Effective mass along ∇x from the ground state's density, in a tetragonal lattice with space group P4/n

In the infinite continuum, H = −∇² + (∇²√ρ)/√ρ has ground state √ρ, where

ρ = 1 − 0.7 C₁ + 0.25 C₂
C₁ = sin x sin y cos z
C₂ = sin(2x + y) sin z + sin(x − 2y) sin z

The coordinates are the phases of the reciprocal basis vectors, in which ∇² = ∂x² + ∂y² + 1.5∂z². For small k along ∇x the lowest band is φ|k|². Bound φ = m/m*, which is also a mean-field condensate's superfluid fraction at this density.

Bounds are rounded outwards (lower ones down, upper ones up). Percentages come from the printed numbers.

For periodic u, the state √ρ exp(iκ(x + u)) has energy κ²J, where J = ⟨ρ|∇(x + u)|²⟩ is a mean over the cell. The best u is exact to order κ², so φ = min J. Subdividing the cell proves 0.13 ≤ ρ ≤ 1.87, so φ ≥ 0.13. By Cauchy–Schwarz, any conserved current also gives a lower bound. A uniform one gives φ ≥ 1/⟨1/ρ⟩ ≥ 0.88, and straight streamlines (Leggett) the mean of each line's harmonic mean, φ ≥ 0.89. At fixed x, ρ averages to 1, so no u(x) improves on φ ≤ 1.

Any u has a residual r = ∇·ρ∇(x + u), and correcting it would lower J by exactly ⟨r (−∇·ρ∇)⁻¹ r⟩. Replacing ρ there by its extremes puts the minimum between J − R/0.13 and J − R/1.87, where R = ⟨r (−∇²)⁻¹ r⟩. These 28 waves are needed, with −∇²f = tf:

wave | t | mean square
f₁ = sin(x + y) cos z | 3.5 | 1/4
f₂ = sin(x − y) cos z | 3.5 | 1/4
f₃ = cos(2x + y) sin z | 6.5 | 1/4
f₄ = cos(x − 2y) sin z | 6.5 | 1/4
f₅ = sin 2x | 4 | 1/2
f₆ = sin 2y | 4 | 1/2
f₇ = cos x sin 2z | 7 | 1/4
f₈ = cos y sin 2z | 7 | 1/4
f₉ = sin(2x + 2y) | 8 | 1/2
f₁₀ = sin(2x − 2y) | 8 | 1/2
f₁₁ = sin(3x − y) | 10 | 1/2
f₁₂ = sin 2x cos 2z | 10 | 1/4
f₁₃ = sin(x + 3y) | 10 | 1/2
f₁₄ = sin 2y cos 2z | 10 | 1/4
f₁₅ = cos(2x − y) sin 2z | 11 | 1/4
f₁₆ = cos(x + 2y) sin 2z | 11 | 1/4
f₁₇ = sin(2x + 2y) cos 2z | 14 | 1/4
f₁₈ = sin(2x − 2y) cos 2z | 14 | 1/4
f₁₉ = cos 3x sin 2z | 15 | 1/4
f₂₀ = cos 3y sin 2z | 15 | 1/4
f₂₁ = sin(3x − y) cos 2z | 16 | 1/4
f₂₂ = sin(x + 3y) cos 2z | 16 | 1/4
f₂₃ = cos(3x + 2y) sin 2z | 19 | 1/4
f₂₄ = cos(2x − 3y) sin 2z | 19 | 1/4
f₂₅ = sin(4x + 2y) | 20 | 1/2
f₂₆ = sin(2x − 4y) | 20 | 1/2
f₂₇ = sin(4x + 2y) cos 2z | 26 | 1/4
f₂₈ = sin(2x − 4y) cos 2z | 26 | 1/4

∇x·∇C₁ = 0.5 f₁ − 0.5 f₂ and ∇x·∇C₂ = 2 f₃ + f₄. So u = 0 has r = −0.35 f₁ + 0.35 f₂ + 0.5 f₃ + 0.25 f₄ and R = 0.35²×(1/4)/3.5 + 0.35²×(1/4)/3.5 + 0.5²×(1/4)/6.5 + 0.25²×(1/4)/6.5 ≈ 0.02952, giving 0.772 ≤ φ ≤ 0.985, which gains nothing from below. Next vary u in f₁, f₂, f₃ and f₄.

−∇·(C₁∇f₁) = (1/4) f₅ + (1/4) f₆ − (1/2) f₉ + (5/8) f₁₂ + (5/8) f₁₄ − (7/8) f₁₇
−∇·(C₂∇f₁) = (1/2) f₇ − f₁₅ + (3/2) f₂₀ − 2 f₂₃
−∇·(C₁∇f₂) = −(1/4) f₅ + (1/4) f₆ + (1/2) f₁₀ − (5/8) f₁₂ + (5/8) f₁₄ + (7/8) f₁₈
−∇·(C₂∇f₂) = (1/2) f₈ + f₁₆ − (3/2) f₁₉ − 2 f₂₄
−∇·(C₁∇f₃) = −(5/8) f₇ + (7/8) f₁₆ + (9/8) f₁₉ − (11/8) f₂₃
−∇·(C₂∇f₃) = (5/4) f₁₁ − (5/4) f₁₃ − 2 f₂₁ + 2 f₂₂ + (5/2) f₂₅ − (13/4) f₂₇
−∇·(C₁∇f₄) = (5/8) f₈ − (7/8) f₁₅ − (9/8) f₂₀ + (11/8) f₂₄
−∇·(C₂∇f₄) = (5/4) f₁₁ + (5/4) f₁₃ − 2 f₂₁ − 2 f₂₂ + (5/2) f₂₆ − (13/4) f₂₈

With coefficients c₁, c₂, c₃ and c₄, J = 1 + 0.175 c₁ − 0.175 c₂ − 0.25 c₃ − 0.125 c₄ + 0.875 c₁² + 0.875 c₂² + 1.625 c₃² + 1.625 c₄². Near its minimum, u = −0.1 f₁ + 0.1 f₂ + 0.08 f₃ + 0.04 f₄ has J ≈ 0.9705 and
r = −0.02 f₃ − 0.01 f₄ − 0.035 f₅ − 0.0225 f₇ + 0.005 f₈ + 0.035 f₉ + 0.035 f₁₀ − 0.0375 f₁₁ − 0.0875 f₁₂ + 0.0125 f₁₃ − 0.0495 f₁₅ + 0.024 f₁₆ + 0.06125 f₁₇ + 0.06125 f₁₈ + 0.1005 f₁₉ + 0.006 f₂₀ + 0.06 f₂₁ − 0.02 f₂₂ − 0.127 f₂₃ + 0.0885 f₂₄ − 0.05 f₂₅ − 0.025 f₂₆ + 0.065 f₂₇ + 0.0325 f₂₈.
Then R ≈ 0.00149 (its largest parts being 14% from f₂₃, 13% from f₁₂ and 11% from f₁₉), so 0.959 ≤ φ ≤ 0.970. The best u has the symmetry of ∇x·∇ρ, and all such waves up to a cutoff give:

symmetrized waves in u | J ≤ | φ ≥ | φ ≤ | width/(1 − φ) | time
14 with t ≤ 6.5 | 0.9704 | 0.9604 | 0.9697 | 30% | 1 ms
34 with t ≤ 11 | 0.9699 | 0.9632 | 0.9694 | 20% | 1 ms
76 with t ≤ 19.5 | 0.9691 | 0.9674 | 0.9690 | 5.1% | 1 ms
174 with t ≤ 34 | 0.96881 | 0.96859 | 0.96879 | 0.64% | 3 ms
382 with t ≤ 58 | 0.968770 | 0.968751 | 0.968769 | 0.058% | 11 ms

So 1.032237 ≤ m*/m ≤ 1.032257. Second order in ρ − 1 gives 1 − 0.02952, which is provably too high, by about 5.5% of 1 − φ. Along ∇z, φ lies in [0.9640, 0.9641], so that direction is heavier.

Changing the modulation gives:

ρ | second order | certified φ
1 − 0.35 C₁ + 0.125 C₂ | 0.9926 | [0.9925, 0.9926]
1 + 0.25 C₂ | 0.9880 | [0.9877, 0.9878]
1 − 0.7 C₁ | 0.9825 | [0.9817, 0.9818]